Three-index conditions on a few orbitals: septet Ru₂, (14e, 10o)

The bond length is set to 2.25 Å. H is the Coulomb Hamiltonian of 14 electrons in the 10 natural orbitals of a ⁷B₁u CASSCF/def2-SVP (core potential on Ru) solution, with 9 inner orbitals (3 ag, 1 b₂g, 1 b₃g, 2 b₁u, 1 b₂u, 1 b₃u) kept full. This finite model is defined by its integrals in double precision, and its lower bounds say nothing about the continuum.

Orbitals (D2h labels; main atomic weights):
1 (ag): σ; Ru 4d 97%
2 (b₂u), 3 (b₃u): π; Ru 4d 100%
4 (b₁g): δ; Ru 4d 100%
5 (au): δ*; Ru 4d 100%
6 (b₂g), 7 (b₃g): π*; Ru 4d 100%
8 (b₁u): σ*; Ru 4d 98%
9 (b₁u): δ*; Ru 4d 100%
10 (ag): δ; Ru 4d 100%

The determinant Φ with occupations |2222111111⟩ and unpaired spins up lies at −188.0080 hartree. E is H's lowest septet eigenvalue, in millihartree (mEh) from there, and −E will be called the correlation energy. On which orbitals must T1 and T2′ be imposed to mend the DQG lower bound?

Energy bounds are rounded outwards (lower ones down, upper ones up). The gaps and percentages that follow come from the printed numbers.

⟨H⟩ is linear in the one- and two-electron density matrices (the moments), so its minimum under conditions that every state obeys is a lower bound, here certified in interval arithmetic. The minimizing moments are called the optimum. With annihilators a, occupations n = a†a and their total N, ⟨B†B⟩ ≥ 0 for any linear combination B of monomials aa (D), a†a† (Q) or a†a (G). For aaa (T1) or a†aa (T2), the three-electron terms cancel in ⟨B†B + BB†⟩ ≥ 0. T2′ is ⟨B†B + CC†⟩ ≥ 0, where C is of type a†aa and B adds single annihilators to it. With S_z = S = 3, the sum rules are ⟨X(N↑ − 10)⟩ = ⟨X(N↓ − 4)⟩ = ⟨XS₊⟩ = 0 for X = 1 or a†a.

Full CI (32 ⁷B₁u functions) gives a state Ψ with the leading weights |2222111111⟩ 0.748, |1111222211⟩ 0.047, |2211221111⟩ 0.045, |2121212111⟩ 0.045, |1212121211⟩ 0.026, |1122112211⟩ 0.026 and occupations 1.866, 1.850, 1.850, 1.833, 1.174, 1.143, 1.143, 1.128, 1.009, 1.004. Another septet lies only about 5.3 mEh higher, so an optimum may resemble a mixture of states more than Ψ. Ψ proves E ≤ −162.73 and is numerically exact, so a lower bound's gap to that is its own slack. DQG gives E ≥ −175.46 in 0.8 s, a gap of 12.73 mEh, or 7.8% of the correlation energy.

Restricted to k orbitals, T1 and T2′ are matrices with one row for each operator, or C(2k,3) + 2k C(2k,2) + 2k rows. The DQG optimum, with (uncertified) occupations 1.856, 1.840, 1.840, 1.612, 1.125, 1.143, 1.143, 1.136, 1.062, 1.241, violates them by over 10⁻⁵ on 0 of the 45 pairs, 12 of the 120 triples and 67 of the 210 quadruples of orbitals. An eigenvalue is the least value of a condition's mean square over B with coefficients of norm 1. Each line below adds the conditions on one of the most violated sets to DQG, or on all sets of a size at once, as separate matrices.
orbitals | rows | lowest eigenvalue | E ≥ | DQG gap closed
{2,3,6} | 116 | −0.0097 | −175.44 | 0.2%
{2,3,7} | 116 | −0.0097 | −175.44 | 0.2%
{1,8,9} | 116 | −0.0089 | −175.42 | 0.3%
{2,3,4,10} | 288 | −0.055 | −175.35 | 0.9%
{1,6,8,9} | 288 | −0.016 | −175.31 | 1.2%
{1,7,8,9} | 288 | −0.016 | −175.31 | 1.2%
{2,3,6,7} | 288 | −0.014 | −175.41 | 0.4%
all pairs | 1440 | – | −175.46 | 0%

Now grow the best of those quadruples, 1 [σ], 7 [π*], 8 [σ*] and 9 [δ*], by adding each time the orbital that exposes the lowest eigenvalue. The DQG optimum violates T1 on the set. Take B₁ = a₉↓a₇↓a₁↓ and B₂ = a₈↓a₇↓a₁↓ (braces are anticommutators).
rounded mean of | Ψ | DQG
{B₁†, B₁} = n₁↓n₇↓n₉↓ + (1−n₁↓)(1−n₇↓)(1−n₉↓) = 1 − n₁↓ − n₇↓ − n₉↓ + n₁↓n₇↓ + n₁↓n₉↓ + n₇↓n₉↓ | 0.050 | 0.057
{B₂†, B₂} = n₁↓n₇↓n₈↓ + (1−n₁↓)(1−n₇↓)(1−n₈↓) | 0.015 | 0.001
{B₁†, B₂} = [n₁↓n₇↓ − (1−n₁↓)(1−n₇↓)]a†₉↓a₈↓ = −(1 − n₁↓ − n₇↓)a†₉↓a₈↓ | 0.008 | 0.035
In the last column the cross term's size exceeds the Cauchy–Schwarz limit √(0.057×0.001) = 0.008. For B = B₁ − 2B₂, ⟨B†B + BB†⟩ = 0.057 + 4×0.001 − 4×0.035 = −0.079, against 0.078 in Ψ.
The DQG optimum violates T2′ on the set. Take B₁ = a†₇↓a₉↓a₁↓ and B₂ = a†₇↓a₈↓a₁↓.
rounded mean of | Ψ | DQG
{B₁†, B₁} = n₁↓(1−n₇↓)n₉↓ + (1−n₁↓)n₇↓(1−n₉↓) = n₇↓ − n₁↓n₇↓ + n₁↓n₉↓ − n₇↓n₉↓ | 0.086 | 0.066
{B₂†, B₂} = n₁↓(1−n₇↓)n₈↓ + (1−n₁↓)n₇↓(1−n₈↓) | 0.015 | 0.012
{B₁†, B₂} = [n₁↓(1−n₇↓) − (1−n₁↓)n₇↓]a†₉↓a₈↓ = (n₁↓ − n₇↓)a†₉↓a₈↓ | −0.008 | −0.035
In the last column the cross term's size exceeds the Cauchy–Schwarz limit √(0.066×0.012) = 0.028. For B = B₁ + 2B₂, ⟨B†B + BB†⟩ = 0.066 + 4×0.012 − 4×0.035 = −0.026, against 0.114 in Ψ. With 288 rows on {1,7,8,9} (1.1 s), E ≥ −175.31: 1.2% of the DQG gap is closed.

Adding orbital 2, 3, 4, 5, 6 or 10 would expose an eigenvalue of −0.0067, −0.0033, −0.00027, −0.00073, −0.0095 or −0.0049, so 6 [π*] is next. The previous optimum violates T1 on the enlarged set. Take B₁ = a₉↓a₆↓a₁↓ and B₂ = a₈↓a₆↓a₁↓.
rounded mean of | Ψ | optimum
{B₁†, B₁} = n₁↓n₆↓n₉↓ + (1−n₁↓)(1−n₆↓)(1−n₉↓) = 1 − n₁↓ − n₆↓ − n₉↓ + n₁↓n₆↓ + n₁↓n₉↓ + n₆↓n₉↓ | 0.050 | 0.060
{B₂†, B₂} = n₁↓n₆↓n₈↓ + (1−n₁↓)(1−n₆↓)(1−n₈↓) | 0.015 | 0.006
{B₁†, B₂} = [n₁↓n₆↓ − (1−n₁↓)(1−n₆↓)]a†₉↓a₈↓ = −(1 − n₁↓ − n₆↓)a†₉↓a₈↓ | −0.008 | −0.033
In the last column the cross term's size exceeds the Cauchy–Schwarz limit √(0.060×0.006) = 0.019. For B = B₁ + 2B₂, ⟨B†B + BB†⟩ = 0.060 + 4×0.006 − 4×0.033 = −0.048, against 0.078 in Ψ. With 580 rows on {1,6,7,8,9} (1.1 s), E ≥ −175.27: 1.5% of the DQG gap is closed.

Adding orbital 2, 3, 4, 5 or 10 would expose an eigenvalue of −0.013, −0.013, −0.010, −0.016 or −0.0050, so 5 [δ*] is next. The previous optimum violates T1 on the enlarged set. Take B₁ = a₆↓a₅↓a₁↓ and B₂ = a₈↓a₇↓a₁↓.
rounded mean of | Ψ | optimum
{B₁†, B₁} = n₁↓n₅↓n₆↓ + (1−n₁↓)(1−n₅↓)(1−n₆↓) = 1 − n₁↓ − n₅↓ − n₆↓ + n₁↓n₅↓ + n₁↓n₆↓ + n₅↓n₆↓ | 0.073 | 0.102
{B₂†, B₂} = n₁↓n₇↓n₈↓ + (1−n₁↓)(1−n₇↓)(1−n₈↓) | 0.015 | 0.013
{B₁†, B₂} = [n₁↓ + (1−n₁↓)]a†₅↓a†₆↓a₈↓a₇↓ = a†₅↓a†₆↓a₈↓a₇↓ | −0.030 | −0.044
In the last column the cross term's size exceeds the Cauchy–Schwarz limit √(0.102×0.013) = 0.036. For B = B₁ + 2B₂, ⟨B†B + BB†⟩ = 0.102 + 4×0.013 − 4×0.044 = −0.022, against 0.013 in Ψ.
The previous optimum violates T2′ on the enlarged set. Take B₁ = a†₆↓a₅↓a₁↓ and B₂ = a†₇↓a₈↓a₁↓.
rounded mean of | Ψ | optimum
{B₁†, B₁} = n₁↓n₅↓(1−n₆↓) + (1−n₁↓)(1−n₅↓)n₆↓ = n₆↓ + n₁↓n₅↓ − n₁↓n₆↓ − n₅↓n₆↓ | 0.079 | 0.084
{B₂†, B₂} = n₁↓(1−n₇↓)n₈↓ + (1−n₁↓)n₇↓(1−n₈↓) | 0.015 | 0.013
{B₁†, B₂} = [n₁↓ + (1−n₁↓)]a†₅↓a†₇↓a₈↓a₆↓ = a†₅↓a†₇↓a₈↓a₆↓ | −0.030 | −0.044
In the last column the cross term's size exceeds the Cauchy–Schwarz limit √(0.084×0.013) = 0.033. For B = B₁ + 2B₂, ⟨B†B + BB†⟩ = 0.084 + 4×0.013 − 4×0.044 = −0.040, against 0.019 in Ψ. With 1,024 rows on {1,5,6,7,8,9} (1.1 s), E ≥ −174.69: 6.0% of the DQG gap is closed.

Adding orbital 2, 3, 4 or 10 would expose an eigenvalue of −0.025, −0.025, −0.012 or −0.0093, so 2 [π] is next. The previous optimum violates T1 on the enlarged set. Take B₁ = a₈↓a₆↓a₂↓ and B₂ = a₇↓a₆↓a₁↓.
rounded mean of | Ψ | optimum
{B₁†, B₁} = n₂↓n₆↓n₈↓ + (1−n₂↓)(1−n₆↓)(1−n₈↓) = 1 − n₂↓ − n₆↓ − n₈↓ + n₂↓n₆↓ + n₂↓n₈↓ + n₆↓n₈↓ | 0.079 | 0.107
{B₂†, B₂} = n₁↓n₆↓n₇↓ + (1−n₁↓)(1−n₆↓)(1−n₇↓) | 0.025 | 0.025
{B₁†, B₂} = [n₆↓ + (1−n₆↓)]a†₂↓a†₈↓a₇↓a₁↓ = a†₂↓a†₈↓a₇↓a₁↓ | −0.041 | −0.066
In the last column the cross term's size exceeds the Cauchy–Schwarz limit √(0.107×0.025) = 0.052. For B = B₁ + 2B₂, ⟨B†B + BB†⟩ = 0.107 + 4×0.025 − 4×0.066 = −0.057, against 0.015 in Ψ.
The previous optimum violates T2′ on the enlarged set. Take B₁ = a†₅↓a₇↓a₆↓ and B₂ = a†₁↓a₇↓a₂↓.
rounded mean of | Ψ | optimum
{B₁†, B₁} = (1−n₅↓)n₆↓n₇↓ + n₅↓(1−n₆↓)(1−n₇↓) = n₅↓ − n₅↓n₆↓ − n₅↓n₇↓ + n₆↓n₇↓ | 0.031 | 0.015
{B₂†, B₂} = (1−n₁↓)n₂↓n₇↓ + n₁↓(1−n₂↓)(1−n₇↓) | 0.018 | 0.009
{B₁†, B₂} = [n₇↓ + (1−n₇↓)]a†₁↓a†₆↓a₅↓a₂↓ = a†₁↓a†₆↓a₅↓a₂↓ | 0.017 | 0.025
In the last column the cross term's size exceeds the Cauchy–Schwarz limit √(0.015×0.009) = 0.012. For B = B₁ − B₂, ⟨B†B + BB†⟩ = 0.015 + 0.009 − 2×0.025 = −0.026, against 0.015 in Ψ. With 1,652 rows on {1,2,5,6,7,8,9} (1.2 s), E ≥ −173.81: 13% of the DQG gap is closed.

Adding orbital 3, 4 or 10 would expose an eigenvalue of −0.037, −0.032 or −0.027, so 3 [π] is next. With 2,496 rows on {1,2,3,5,6,7,8,9} (1.8 s), E ≥ −172.47: 23% of the DQG gap is closed.

Adding orbital 4 or 10 would expose an eigenvalue of −0.047 or −0.048, so 10 [δ] is next. With 3,588 rows on {1,2,3,5,6,7,8,9,10} (3.0 s), E ≥ −171.02: 35% of the DQG gap is closed.

Orbital 4 [δ] comes last. With 4,960 rows on {1,2,3,4,5,6,7,8,9,10} (5.0 s), E ≥ −165.06: 82% of the DQG gap is closed, and 2.33 mEh (1.4% of the correlation energy) is left.